Partition function of an Ising spin glass on a bipyramid over a 6-gon

Spins σ = ±1 on sites a to h have H = −ΣJσσ′ over 18 bonds.
J = 1: ac, bh, ef, eh
J = −1: ae, ag, bc, bg, dh
J = 3: ad, af, cd, ch, fg, gh
J = −3: ab, de, fh
Bound ln Z at kT = 5.

Bounds are rounded outwards (lower ones down, upper ones up), and the gaps between them come from the printed numbers.

As a trial state, keep only the tree ab, ad, af, bg, cd, de, fh. Correlations multiply along it, with t₁ = tanh(1/5) = 0.1974 and t₃ = tanh(3/5) = 0.5370, so the other bonds' J⟨σσ⟩ are: ac via d, t₃²; ae via d, t₃²; ag via b, −t₁t₃; bc via ad, t₃³; bh via af, t₃³; ch via daf, −3t₃⁴; dh via af, t₃³; ef via da, −t₃³; eh via daf, t₃⁴; fg via ab, 3t₁t₃²; gh via baf, −3t₁t₃³. Gibbs–Bogoliubov adds (−t₁t₃ + 2t₃² + 3t₁t₃² + 2t₃³ − 3t₁t₃³ − 2t₃⁴)/T to 8 ln 2 + 6 ln cosh(3/5) + ln cosh(1/5), so ln Z ≥ 6.724. Retuning the tree's correlations gives 6.751, with ad moving most, to 0.69.

If a random tree contains each bond with probability ρ, then H is the mean of tree models with couplings J/ρ, and convexity bounds ln Z from above. With the three trees
ac, ad, bh, ch, de, ef, gh
ag, bc, bg, dh, eh, fg, fh
ab, ae, af, cd, ch, fh, gh
equally likely, ln Z ≤ 8 ln 2 + 2 ln cosh(9/5) + 3 ln cosh(3/5) + 2 ln cosh(9/10) ≤ 9.043. Weighting all spanning trees by Π|J| makes ρ = |J| times the effective resistance: it runs from about 0.20 on dh to about 0.61 on de. The unrounded values give 8.780.

Any n sites can hold Σρ ≤ n − 1, and within that limit the best ρ evens out |J|/ρ. The densest part is the whole graph, with Σ|J| = 36 for seven tree bonds. So ln Z ≤ 8 ln 2 + 7 ln cosh(36/35) ≤ 8.736, whatever the signs.

Splitting Z by the relative signs of some spins merges them into one, which feels the sum of their fields. Each line bounds one branch's ln Z with its own best ρ, after any constant ΣJσσ′/T among the merged spins.
f = g: field 2a − b + e; 3/5 + 7 ln 2 + 5 ln cosh(21/25) + ln cosh(4/5) ≤ 7.3316
f = −g: field 4a + b + e − 6h; −3/5 + 7 ln 2 + ln cosh(6/5) + 5 ln cosh(27/25) ≤ 7.3258
f = g = a: field −4b + c + 3d; 1 + 6 ln 2 + 4 ln cosh(17/20) + ln cosh(4/5) ≤ 6.7482
f = g = −a: field 2b − c − 3d + 2e; 1/5 + 6 ln 2 + 4 ln cosh(17/20) + ln cosh(4/5) ≤ 5.9482
f = −g = a: field −2b + c + 3d − 6h; 1/5 + 6 ln 2 + ln cosh(6/5) + 2 ln cosh(11/10) + 2 ln cosh(4/5) ≤ 6.5580
f = −g = −a: field 4b − c − 3d + 2e − 6h; −7/5 + 6 ln 2 + ln cosh(6/5) + 4 ln cosh(23/20) ≤ 5.5622
f = g = a = c: field −5b + 6d + 3h; 6/5 + 5 ln 2 + ln cosh(6/5) + 2 ln cosh(1) + ln cosh(4/5) ≤ 6.418
f = g = a = −c: field −3b − 3h; 4/5 + 5 ln 2 + 2 ln cosh(7/10) + ln cosh(3/5) + ln cosh(2/5) ≤ 4.969
f = g = −a = c: field b + 2e + 3h; 5 ln 2 + 3 ln cosh(2/3) + ln cosh(2/5) ≤ 4.167
f = g = −a = −c: field 3b − 6d + 2e − 3h; 2/5 + 5 ln 2 + ln cosh(6/5) + 2 ln cosh(1) + ln cosh(4/5) ≤ 5.618
f = −g = a = c: field −3b + 6d − 3h; 2/5 + 5 ln 2 + ln cosh(6/5) + 3 ln cosh(4/5) ≤ 5.332
f = −g = a = −c: field −b − 9h; 5 ln 2 + ln cosh(9/5) + ln cosh(3/5) + 2 ln cosh(2/5) ≤ 4.926
f = −g = −a = c: field 3b + 2e − 3h; −8/5 + 5 ln 2 + 4 ln cosh(7/10) ≤ 2.775
f = −g = −a = −c: field 5b − 6d + 2e − 9h; −6/5 + 5 ln 2 + ln cosh(9/5) + ln cosh(7/5) + 2 ln cosh(6/5) ≤ 5.353
The table sums Z over these branches and those of further splits, giving each its own retuned tree for the lower bound. The spins are picked greedily for the upper bound, in an untimed search. Gaps are relative to ln Z − 8 ln 2, which by enumeration is 1.501.
spins merged | ln Z ≥ | ln Z ≤ | gap | time
fg | 6.934 | 8.022 | 72% | 0.09 s
fga | 6.959 | 7.697 | 49% | 0.1 s
fgac | 7.017 | 7.420 | 27% | 0.2 s
fgach | 7.038 | 7.103 | 4.3% | 0.3 s

Of twelve rings of 3 bonds, abg, aef, afg, bch, bgh, cdh, efh and fgh are frustrated; of 27 rings of 4 bonds, 9 are frustrated. Enumeration gives the levels −20 (×6), −16 (×12), −12 (×20), −8 (×30), … and ln Z = 7.046. Bethe's choice ρ = 1 gives 7.255, which the bounds already show to be too high. At other temperatures, without branching, ln Z is bounded as follows.
T | tree ≥ | exact | reweighted ≤
20 | 5.62 | 5.65 | 5.78
10 | 5.86 | 5.96 | 6.44
5/2 | 9.85 | 10.26 | 15.21
5/4 | 17.46 | 17.88 | 29.50